How much frustration a ferromagnet on a five-coordinated hexagonal net survives, J = (−1, J₂, −1)

Spins 1/2 sit on an infinite five-coordinated hexagonal net. Its 3D cell has six sites (A1 to A6), and A6(0,0,−1) is A6 shifted by (0,0,−1) cells. Each cell's 15 bonds form three symmetry classes:
class 1, J₁ = −1: A1–A2, A1–A6(0,0,−1), A2–A3, A3–A5(0,0,1), A4–A5, A4–A6 (making chains)
class 2, J₂ > 0: A1–A5, A2–A4, A3–A6 (making dimers)
class 3, J₃ = −1: A1–A3(−1,0,−1), A1–A4(0,1,0), A2–A5(0,1,0), A2–A6(1,1,0), A3–A4(1,1,0), A5–A6(1,0,−1) (making chains)
H = Σ J Sᵢ·Sⱼ counts each bond once, with ħ = 1. Bound J₂*, the largest J₂ at which the fully polarized state is a ground state.

Bounds are rounded outwards (lower ones down, upper ones up). Gaps and percentages come from the printed bounds.

Let p₁, p₂, p₃ average the singlet projector Π = 1/4 − S·S by class. A cell's energy exceeds the polarized state's by 6p₁ − 3J₂p₂ + 6p₃. Three spins obey aΠ₁₂ + bΠ₂₃ ≥ Π₁₃/(1/a + 1/b) for a, b > 0, like conductances in series. The path A1–A6(0,0,−1)–A5(−1,0,0)–A2(−1,−1,0)–A6–A4–A5 spans a class-2 bond. Sharing each ferromagnetic coupling among that path's symmetry copies gives 2/3 to each of its three class-1 bonds and 2/3 to each of its three class-3 bonds. So J₂* ≥ 1/(3 × 3/2 + 3 × 3/2) = 1/9.

To test magnons of long wavelength, tilt the spins by small angles proportional to u = 0, −1, −1, 1, 0, 1 on A1, A2, A3, A4, A5, A6, growing by −1, −1 and 0 per cell along the axes. A bond's Π is then proportional to (Δu)², and by class Σ(Δu)² is 4 × 1² = 4, 2 × 2² = 8 and 0. So J₂* ≤ 4/8 = 1/2 = 0.5.

This optimized state lies below the polarized one for J₂ over its entry, by interval arithmetic.
state | J₂* ≤
18 unentangled spins, repeated by (1,1,−1) (1,0,1) (0,1,1), with p₂ = 0.19 | 0.565
A search for compact bound states of two, three or four magnons found none that beats one magnon.

Spread the coefficients of 6p₁ − 3J₂p₂ + 6p₃ over a cluster to make an operator W, perhaps with added terms whose weights cancel over equivalent places. If W ≥ 0, then summing its symmetry copies shows that no state lies below the polarized one, so J₂* ≥ J₂. Here is one of 2 clusters tried with tuned weights, the best trade-off of bound and simplicity in its size range:
I, a square with four of its twelve neighbours and four further sites: A1, A2, A4, A5, A3, A6, A3(0,0,−1), A6(0,0,−1), A1(1,0,0), A5(−1,0,0), A2(−1,−1,0), A4(1,1,0)
The table has the best J₂ at which a search by Newton's method certified each, to 0.001, with the number of free weights in brackets.
cluster | sites | equal weights | tuned weights | added pair terms | gap relative to 0.500 | seconds
I | 12 | 0.186 | 0.187 (3) | 0.187 (4) | 63% | 0.9

At J₂ = 0.18, number the sites of I from 1 to 12 and share out these weights evenly:
Π, class 1, total 6: 2 over 1–2, 3–4; 4 over 1–8, 2–5, 3–6, 4–7
Π, class 2, total −0.54: −0.2 over 1–4, 2–3; −0.34 over 5–6, 7–8
Π, class 3, total 6: 4.1 over 5–12, 6–11, 7–9, 8–10; 1.9 over 9–12, 10–11
Interval Cholesky factorization proves W ≥ 0.013 outside the polarized multiplet, where it vanishes, so J₂* ≥ 0.18. The table's 0.187 comes from a separate certificate at that J₂, with the weights tuned to seven decimals.

The best lower bound is the table's entry for I with tuned weights, whose certificate isn't printed. So 0.187 ≤ J₂* ≤ 0.500. Cluster I closes 20% of the distance from 1/9 to 0.500. No state tried beats the single magnon's 0.500, but the bounds leave room for one.